Testing a 2-RDM bound against second-order perturbation theory: 6 electrons in 6 orbitals of the molecule CH₆BN (SMILES BNC)

The molecule CH₆BN (SMILES BNC). Bond lengths in Å: B–N 1.38; B–H4 1.17; N–H6 1.01. We keep 6 electrons in 6 localized RHF/6-31G orbitals, and freeze the other 18. Filled in the mean field: 1 = σ(N–H6), 2 = σ(B–H4), 3 = π(B–N). Empty: 4 = π*(B–N), 5 = σ*(N–H6), 6 = σ*(B–H4).

H = Σ h_pq E_pq + ½ Σ (pq|rs)(E_pq E_rs − δ_qr E_ps), where E_pq = a_p†a_q + b_p†b_q, and a and b annihilate up and down electrons. Our bounds are for this finite model, defined by these rounded integrals, with h_pq = h_qp, (pq|rs) = (qp|rs) = (rs|pq) and all others zero. Repulsion integrals under 5 were replaced by their mean field. All energies are in millihartree.
h11 = −2994, h22 = −2158, h33 = −2545, h44 = −1864, h55 = −1933, h66 = −1380, h12 = 41, h15 = −337, h16 = −51, h25 = 22, h26 = −101, h34 = 237, h56 = −3
(11|11) = 760, (11|22) = 215, (11|33) = 515, (11|44) = 330, (11|55) = 682, (11|66) = 239, (22|22) = 631, (22|33) = 274, (22|44) = 388, (22|55) = 209, (22|66) = 592, (33|33) = 571, (33|44) = 394, (33|55) = 478, (33|66) = 294, (44|44) = 456, (44|55) = 312, (44|66) = 404, (55|55) = 673, (55|66) = 230, (66|66) = 598
(13|13) = 40, (14|14) = 12, (15|15) = 173, (16|16) = 5, (24|24) = 31, (26|26) = 141, (34|34) = 85, (35|35) = 20, (45|45) = 7, (46|46) = 26
(11|12) = 5, (11|15) = 50, (11|16) = 41, (11|25) = −17, (11|26) = 34, (11|34) = −121, (11|56) = 22, (22|12) = −5, (22|15) = 32, (22|16) = −16, (22|25) = 21, (22|26) = −54, (22|34) = 53, (22|56) = −17, (33|12) = −6, (33|15) = 123, (33|16) = 17, (33|25) = −8, (33|26) = 44, (33|34) = −110, (33|56) = 17, (44|12) = −8, (44|15) = 64, (44|26) = 70, (44|34) = 21, (55|12) = 5, (55|15) = 11, (55|16) = 35, (55|25) = −17, (55|26) = 31, (55|34) = −110, (55|56) = 19, (66|12) = −5, (66|15) = 36, (66|16) = −15, (66|25) = 19, (66|26) = −50, (66|34) = 51, (66|56) = −16
(12|15) = −6, (12|26) = −6, (13|14) = −21, (13|35) = 23, (13|45) = −14, (14|35) = −13, (14|45) = 8, (15|16) = 7, (15|26) = 6, (15|34) = −47, (15|56) = 15, (16|34) = −14, (23|24) = 11, (23|46) = 9, (24|36) = 9, (24|46) = 25, (25|26) = −9, (25|34) = 5, (26|34) = 13, (26|56) = 10, (34|56) = −10, (35|45) = −12, (36|46) = 10

To see why a bound on the energy E of the lowest singlet is loose, we weaken the correlation. Let F = Σ ε_p n_p, where ε is the diagonal of the Fock matrix, and replace H by F + λ(H − F). Does the bound get the energy right to second order in λ, and which conditions make it do so? The variational 2-RDM (two-electron reduced density matrix) lower bound, or bootstrap, is a semidefinite program. Its unknowns are the one- and two-body moments (expectation values), and it minimizes ⟨H⟩ under conditions that the true state meets. The moments that it finds, the minimizer, need not be those of any state. They can be taken real, and averaged over spin rotations and the changes of orbitals' signs that leave H unchanged. We start with the sum rules ⟨N⟩ = 6, ⟨E_pq N⟩ = 6⟨E_pq⟩ and ⟨S²⟩ = 0, and with ⟨O†O⟩ ≥ 0 for every O that removes two electrons (the P condition), adds two (Q) or moves one (G). At each step we try further conditions, shortlist them by their results, and from that list keep the cheapest that gains at least nine tenths as much as the best, as λ → 0 when we aim at weak coupling and otherwise at λ = 1. But if we aim at weak coupling and some get the second order right, we keep the cheapest of those.

For orbital 1, say, α1 = a1†a1, β1 = b1†b1, α1′ = 1 − α1, n1 = E11, m1 = 2 − n1, and z1 and d1 project on zero and double occupation. A configuration lists the number of electrons in each orbital. The upper bound comes from a trial state, here the lowest singlet eigenvector, at −9537.270. Its main configurations, with their weights rounded down, are 222000 97.1%, 220200 0.85%, 022020 0.75%, 202002 0.66%, 121110 0.25%, 221100 0.17%. Numbers are computed in floating point unless they are called proved. Proved bounds are rounded outwards. Unproved energies and gains can be off by 1 in their last digit, as we round them so that they add up. Working uses the printed numbers, an expectation value given without working uses the unrounded moments, and a 0 may be a small number rounded.

The ε_p = h_pp + Σ_i [2(pp|ii) − (pi|pi)], summed over filled i, are −814, −549, −436, 232, 612 and 724. The mean-field determinant has ⟨H⟩ = −9496.
Second-order perturbation theory lowers the energy by λ² times the sum over excitations of a squared matrix element divided by the rise in F. That is 173²/2852 ≈ 10.49 for 11→55, 141²/2546 ≈ 7.81 for 22→66, 85²/1336 ≈ 5.41 for 33→44, 4(13² − (−13)·(−47) + 47²)/2094 ≈ 3.38 for 13→45, 31²/1562 ≈ 0.62 for 22→44, 4·14²/2206 ≈ 0.36 for 13→46, 4(9² − 9·13 + 13²)/1941 ≈ 0.27 for 23→46, 20²/2096 ≈ 0.19 for 33→55 and 0.30 for the rest, which add up to 28.83.

At λ = 1, ½ and ¼, the lowest singlet's energy less the determinant's, divided by λ², is −41.270, −33.692 and −31.019. The gaps that P, Q and G leave, divided by λ², are 4.411, 2.567 and 2.062. Their limit as λ → 0 comes from another semidefinite program, for the first- and second-order changes in the moments, and is 1.762. It isn't zero, so P, Q and G get even the second-order energy wrong.

Step 1. We aim at weak coupling, and look at λ = ¼, with the lowest eigenvector there as the trial state. We show a few of the moments, rounded, in units of 10⁻⁶. We mostly pick ones that differ a lot from the trial state's, or that a test below depends on.
moment | meaning | trial state | minimizer
z2 | σ(B–H4) empty | 258 | 270
m1m2 | holes in σ(N–H6) times holes in σ(B–H4) | 2 | 779
m1n5 | holes in σ(N–H6) times electrons in σ*(N–H6) | 1196 | 1311
m2n5 | holes in σ(B–H4) times electrons in σ*(N–H6) | 8 | 796
m3n5 | holes in π(B–N) times electrons in σ*(N–H6) | 138 | 393
E32E64 | electrons from σ(B–H4) to π(B–N) and from π*(B–N) to σ*(B–H4) | −192 | −477
E61E43 | electrons from σ(N–H6) to σ*(B–H4) and from π(B–N) to π*(B–N) | 6293 | 17519
Against the trial state, the minimizer changes the terms of H that move no electrons by +0.132. Among the others, it saves most on moving two electrons from σ(N–H6) and π(B–N) to π*(B–N) and σ*(B–H4) (−0.079), then a pair from σ(N–H6) to σ*(N–H6) (−0.068), then two electrons from σ(B–H4) and π(B–N) to π*(B–N) and σ*(B–H4) (−0.047).
With K = n4 + n5 + n6 electrons excited, ⟨K(K − 1)⟩/⟨K⟩ would be 1 for double excitations alone. It is 1.00 in the trial state and 2.24 in the minimizer, whose excitations come in larger bunches.

To leading order, a double excitation's probability is the square of its amplitude, the moment that moves two electrons from given filled to given empty spin orbitals. So the sum of those squares, divided by half the number of excited electrons, should be at most 1 to that order. It is 0.998 in the trial state and 1.135 in the minimizer, which gets more amplitude than it pays for in excited electrons.

To find the numbered tests, we scan thousands of simple inequalities at the minimizer, and pick a few that it breaks, favouring short ones with a large estimated gain.

Erdahl's T2 condition is ⟨O†O + OO†⟩ ≥ 0 for any sum O of products of a creator followed by two annihilators. The three-body terms cancel.
(1) This tests the amplitude for moving two electrons from σ(B–H4) and π*(B–N) to π(B–N) and σ*(B–H4) with the T2 operators u = b2†a2a6, v = b2†a3a4 and w = b3†a2a4, writing (u,v) for ⟨u†v + vu†⟩.
(u,u) = ⟨α2β2′α6 + α2′β2α6′⟩ = ⟨α2′ − α2′β2′ − α2′α6 + β2′α6⟩ = 271 − 270 − 260 + 259 = 0
(v,v) = ⟨β2′α3α4 + β2α3′α4′⟩ = ⟨α3′ − β2′α3′ + β2′α4 − α3′α4⟩ = 424 − 103 + 110 − 423 = 8
(w,w) = ⟨α2β3′α4 + α2′β3α4′⟩ = ⟨α2′ − α2′β3′ − α2′α4 + β3′α4⟩ = 271 − 103 − 103 + 340 = 405
(u,v) = ⟨a2†a6†a4a3⟩ = 0
(u,w) = ⟨−a6†b3†b2a4⟩ = 129
(v,w) = ⟨−a3†b3†b2a2⟩ = −43
For O = 4u − v − w, (O,O) = 16(0) + 8 + 405 − 8(0) − 8(129) + 2(−43) = −705, which is impossible. The trial state gives 166. Mixing in 705/871 ≈ 81% of the trial state would repair it, so alone it can close at most that much of the gap.

(2) X = α1′ + α3′ − α5 takes integer values, so X(X − 1) ≥ 0.
⟨½X(X − 1)⟩ = ⟨α5 + α1′α3′ − α1′α5 − α3′α5⟩ = 353 + 49 − 348 − 87 = −33, which is impossible. The trial state gives 4.2.

T1 is like T2, but for products of three annihilators. T2′ extends T2 by letting each of its two squares add its own single annihilators, on any of the same orbitals, to O. Three sets in braces give the orbitals for each of O's three factors. Doublet or quartet limits O to that spin. We can ask that a few orbitals have a positive reduced density matrix, with only the electron numbers and spins that the other orbitals can complete. Its higher moments are new unknowns, shared with any other condition on those orbitals.
A condition's cost is its number of Lagrange multipliers: one for an equation or inequality, and r(r + 1)/2 for each spin block with r rows, which makes 2034 for P, Q and G.
Several candidates are chosen in advance, with each factor on all the filled or all the empty orbitals. They include two blocks of T2′ that we already expect, together, to get the second order right. To search for good orbitals for another condition, we estimate the gains of many choices at the λ that we look at, solve with up to three of the most promising, and list the best at that λ. Other candidates may just take the orbitals of a numbered test. In all we solve with 21 conditions, and list 13.
condition | cost | gap/λ² at 1 | at ½ | at ¼ | as λ → 0
(1) alone | 1 | 3.876 | 2.092 | 1.654 | 1.442
(2) alone | 1 | 3.862 | 2.370 | 1.996 | 1.762
density matrix of {2,4,6} | 105 | 2.855 | 1.728 | 1.446 | 1.264
quartet T2 on {2,3}†{2,4,5,6}{3,4,5,6} | 210 | 3.128 | 1.809 | 1.473 | 1.281
doublet T1 on {2,4}{2,3,6}{1,2,3,4} | 378 | 2.280 | 1.338 | 1.127 | 1.001
T1 on {1,2,3}{4,5,6}{4,5,6} | 423 | 1.982 | 1.007 | 0.838 | 0.754
T2 on {1,2,3}†{4,5,6}{4,5,6} | 423 | 4.411 | 2.567 | 2.062 | 1.762
T2′ on {2,3}†{2,3}{4,5,6} | 673 | 3.192 | 1.819 | 1.477 | 1.287
T2′ on {1,2,3}†{4,5,6}{4,5,6} | 825 | 3.023 | 1.069 | 0.584 | 0.254
T2′ on {4,5,6}†{1,2,3}{1,2,3} | 825 | 2.926 | 1.041 | 0.523 | 0.143
T2′ on {1,2,3}†{4,5,6}{4,5,6} plus T2′ on {4,5,6}†{1,2,3}{1,2,3} | 1650 | 2.805 | 0.908 | 0.380 | 0.000
T2 on {4,5,6}†{1,2,3}{4,5,6} | 1863 | 1.899 | 0.839 | 0.640 | 0.580
doublet T1 | 2485 | 0.593 | 0.244 | 0.186 | 0.167
The cheapest that gets the second order right, to these digits, is T2′ on {1,2,3}†{4,5,6}{4,5,6} plus T2′ on {4,5,6}†{1,2,3}{1,2,3}. We keep T2′ on {1,2,3}†{4,5,6}{4,5,6} plus T2′ on {4,5,6}†{1,2,3}{1,2,3}.

Step 2. We aim at full strength, and look at λ = 1. The unit is now 10⁻⁴.
moment | meaning | trial state | minimizer
m1m2 | holes in σ(N–H6) times holes in σ(B–H4) | 3 | 251
m1n5 | holes in σ(N–H6) times electrons in σ*(N–H6) | 335 | 360
m2n5 | holes in σ(B–H4) times electrons in σ*(N–H6) | 6 | 275
n4n5 | electrons in π*(B–N) times electrons in σ*(N–H6) | 31 | 183
E43² | a pair from π(B–N) to π*(B–N) | −1847 | −2105
Against the trial state, the minimizer changes the terms of H that move no electrons by +3.44. Among the others, it saves most on moving a pair from π(B–N) to π*(B–N) (−2.19).
⟨K(K − 1)⟩/⟨K⟩ is 2.28, against 1.01 in the trial state.

(3) X = α1′ + β1′ + α4 − α5 − β5 takes integer values, so X(X − 1) ≥ 0.
⟨½X(X − 1)⟩ = ⟨α5 + β5 + α1′β1′ + α1′α4 + β1′α4 − α1′α5 − β1′α5 − α1′β5 − β1′β5 − α4α5 − α4β5 + α5β5⟩ = 101 + 101 + 85 + 18 + 21 − 94 − 85 − 85 − 94 − 39 − 52 + 88 = −35, which is impossible. The trial state gives 6.6. So alone it can close at most 35/41.6 ≈ 84% of the gap.

(4) This tests the spins and occupations of σ(N–H6), π*(B–N) and σ*(N–H6) with the T2 operators u = b4†b1a5 and v = b4†a1b5.
(u,u) = ⟨β1β4′α5 + β1′β4α5′⟩ = ⟨α5 + β1′β4 − β1′α5 − β4α5⟩ = 101 + 18 − 85 − 52 = −18, which is already impossible
(v,v) = ⟨α1β4′β5 + α1′β4β5′⟩ = ⟨β5 + α1′β4 − α1′β5 − β4β5⟩ = 101 + 21 − 85 − 39 = −2, which is already impossible
(u,v) = ⟨−a1†b5†b1a5⟩ = −9
For O = 3u + 2v, (O,O) = 9(−18) + 4(−2) + 12(−9) = −278, which is impossible. The trial state gives 37.

Braces limit O to some orbitals.
We solve with 14 conditions, and list 8.
condition | cost | gap/λ² at 1 | at ½ | at ¼ | as λ → 0
(3) alone | 1 | 2.323 | 0.752 | 0.318 | 0.000
(4) with any coefficients | 3 | 2.289 | 0.730 | 0.309 | 0.000
T1 on {1,2,3}{1,2,3}{4,5,6} | 423 | 1.319 | 0.418 | 0.180 | 0.000
T2′ on {2,3,6} | 606 | 1.884 | 0.618 | 0.266 | 0.000
doublet T1 on {4,5,6}{1,3,5,6}{1,4,5,6} | 630 | 1.319 | 0.423 | 0.183 | 0.000
T2 on {3,4,5}†{1,3}{1,4,5,6} | 1266 | 1.602 | 0.489 | 0.204 | 0.000
T2 on {1,2,3}†{1,2,3}{4,5,6} | 1863 | 1.770 | 0.544 | 0.226 | 0.000
T2 on {4,5,6}†{1,2,3}{4,5,6} | 1863 | 1.468 | 0.422 | 0.175 | 0.000
We keep T1 on {1,2,3}{1,2,3}{4,5,6}.

Step 3. We aim at full strength, and look at λ = 1.
moment | meaning | trial state | minimizer
m1m2 | holes in σ(N–H6) times holes in σ(B–H4) | 3 | 230
m2n5 | holes in σ(B–H4) times electrons in σ*(N–H6) | 6 | 246
m3n5 | holes in π(B–N) times electrons in σ*(N–H6) | 36 | 76
n5n6 | electrons in σ*(N–H6) times electrons in σ*(B–H4) | 4 | 231
E61 | an electron from σ(N–H6) to σ*(B–H4) | 56 | 46
Against the trial state, the minimizer changes the terms of H that move no electrons by +2.44. Among the others, it saves most on moving an electron from σ(N–H6) to σ*(B–H4) (−0.44), then an electron from π(B–N) to π*(B–N) (−0.42), then two electrons from σ(N–H6) and π(B–N) to π*(B–N) and σ*(N–H6) (−0.40).
⟨K(K − 1)⟩/⟨K⟩ is 2.06, against 1.01 in the trial state.

(5) This tests the amplitude for moving an electron from σ(N–H6) to σ*(B–H4) with the T1 operators u = a1a3a5, v = a1a4a5 and w = a3a5a6.
(u,u) = ⟨α1α3α5 + α1′α3′α5′⟩ = ⟨α5 + α1′α3′ − α1′α5 − α3′α5⟩ = 99 + 10 − 92 − 17 = 0
(v,v) = ⟨α1α4α5 + α1′α4′α5′⟩ = ⟨α1′ − α1′α4 − α1′α5 + α4α5⟩ = 94 − 14 − 92 + 14 = 2
(w,w) = ⟨α3α5α6 + α3′α5′α6′⟩ = ⟨α3′ − α3′α5 − α3′α6 + α5α6⟩ = 127 − 17 − 19 + 58 = 149
(u,v) = ⟨−a4†a3α1′ + a4†a3α5⟩ = −(−2) + (−4) = −2
(u,w) = ⟨−a6†a1α3′ + a6†a1α5⟩ = −22 + (−3) = −25
(v,w) = ⟨−a3†a6†a4a1⟩ = −14
For O = 7u + 4v + w, (O,O) = 49(0) + 16(2) + 149 + 56(−2) + 14(−25) + 8(−14) = −393, which is impossible. The trial state gives 72.

(6) This tests the amplitude for moving a pair from σ(N–H6) to σ*(N–H6) with the T2 operators u = b6†a5b5 and v = b6†a1b1.
(u,u) = ⟨α5β5β6′ + α5′β5′β6⟩ = ⟨β6 + α5β5 − α5β6 − β5β6⟩ = 77 + 83 − 57 − 58 = 45
(v,v) = ⟨α1β1β6′ + α1′β1′β6⟩ = ⟨1 − α1′ − β1′ − β6 + α1′β1′ + α1′β6 + β1′β6⟩ = 10000 − 94 − 94 − 77 + 79 + 52 + 56 = 9922
(u,v) = ⟨a5†b5†b1a1⟩ = −877
For O = 11u + v, (O,O) = 121(45) + 9922 + 22(−877) = −3927, which is impossible. The trial state gives 8636.

We solve with 13 conditions, and list 7.
condition | cost | gap/λ² at 1 | at ½ | at ¼ | as λ → 0
(5) with any coefficients | 6 | 1.219 | 0.388 | 0.169 | 0.000
T1 on {1,2,3}{4,5,6}{4,5,6} | 423 | 1.282 | 0.402 | 0.171 | 0.000
T2 on {1,5,6} | 423 | 1.243 | 0.379 | 0.163 | 0.000
quartet T2 on {1,3,4,5,6} | 1275 | 0.956 | 0.268 | 0.113 | 0.000
T2 on {4,5,6}†{1,2,3}{4,5,6} | 1863 | 1.270 | 0.369 | 0.152 | 0.000
T2′ on {1,3,4,6}†{1,5}{1,3,4,5} | 1921 | 1.121 | 0.336 | 0.145 | 0.000
T2 on {1,3,4,5,6}†{1,5}{1,3,4,5} | 2155 | 1.119 | 0.341 | 0.147 | 0.000
We keep quartet T2 on {1,3,4,5,6}.

Step 4. We aim at full strength, and look at λ = 1. The unit is now 10⁻⁵.
moment | meaning | trial state | minimizer
d4 | π*(B–N) doubly occupied | 933 | 1012
m1m2 | holes in σ(N–H6) times holes in σ(B–H4) | 32 | 1518
m2n5 | holes in σ(B–H4) times electrons in σ*(N–H6) | 59 | 1563
E32E64 | electrons from σ(B–H4) to π(B–N) and from π*(B–N) to σ*(B–H4) | −750 | −963
E41E53 | electrons from σ(N–H6) to π*(B–N) and from π(B–N) to σ*(N–H6) | −340 | 81
Against the trial state, the minimizer changes the terms of H that move no electrons by +1.80. Among the others, it saves most on moving two electrons from σ(N–H6) and π(B–N) to π*(B–N) and σ*(N–H6) (−0.38), then two electrons from σ(N–H6) and π(B–N) to π*(B–N) and σ*(B–H4) (−0.31), then an electron from σ(B–H4) to σ*(B–H4) (−0.28).
⟨K(K − 1)⟩/⟨K⟩ is 1.68, against 1.01 in the trial state.

(7) This tests the amplitude for moving two electrons from σ(B–H4) and π*(B–N) to π(B–N) and σ*(B–H4) with the T2 operators u = b4†a3a4, v = b5†a3a5 and w = b6†a2a4.
(u,u) = ⟨α3α4β4′ + α3′α4′β4⟩ = ⟨α4 − α3′α4 + α3′β4 − α4β4⟩ = 1270 − 1173 + 969 − 1012 = 54
(v,v) = ⟨α3α5β5′ + α3′α5′β5⟩ = ⟨α5 − α3′α5 + α3′β5 − α5β5⟩ = 973 − 112 + 154 − 803 = 212
(w,w) = ⟨α2α4β6′ + α2′α4′β6⟩ = ⟨α4 − α2′α4 + α2′β6 − α4β6⟩ = 1270 − 204 + 756 − 129 = 1693
(u,v) = ⟨−a4†b5†b4a5⟩ = −92
(u,w) = ⟨−a3†b6†b4a2⟩ = 243
(v,w) = 0
For O = 7u + 3v − w, (O,O) = 49(54) + 9(212) + 1693 + 42(−92) − 14(243) − 6(0) = −1019, which is impossible. The trial state gives 401.

We solve with 7 conditions, and list 5.
condition | cost | gap/λ² at 1 | at ½ | at ¼ | as λ → 0
T2 on {4,5,6}†{2,3}{4,5} | 378 | 0.932 | 0.249 | 0.104 | 0.000
density matrix of {1,2,4,6} | 860 | 0.608 | 0.170 | 0.069 | 0.000
T2 on {1,2,3}†{1,2,3}{4,5,6} | 1863 | 0.953 | 0.255 | 0.106 | 0.000
all of T1 | 2695 | 0.298 | 0.085 | 0.039 | 0.000
T2 on {2,3,4,5,6}†{3,4,6}{2,3,4,6} | 3315 | 0.762 | 0.189 | 0.082 | 0.000
We keep all of T1.

At λ = 1 the gap is now 0.298, and the error in the second-order energy has gone from 1.762 to 0.000. Leaving out each addition in turn would lose 0.050, 0.000, 0.011 and 0.658 at λ = 1. For comparison, P, Q and G would leave 0.421 with all of T1 at a cost of 2695, or 0.036 with all of T2′ at a cost of 30201.

For the conditions that we kept, the Lagrange multipliers write H as a constant plus terms with nonnegative expectation values (a sum-of-squares certificate, too long to print). Rounding them and the trial state, checking in exact arithmetic and rounding the result outwards proves −9537.569 ≤ E ≤ −9537.270.
Evaluating the certificate in the trial state shows where the remaining gap is, rounded so as to add up: 0.012 in P, 0.015 in Q, 0.157 in G, 0.024 in T2′ on {1,2,3}†{4,5,6}{4,5,6} plus T2′ on {4,5,6}†{1,2,3}{1,2,3}, 0.013 in quartet T2 on {1,3,4,5,6} and 0.077 in all of T1. The other condition has under 0.001.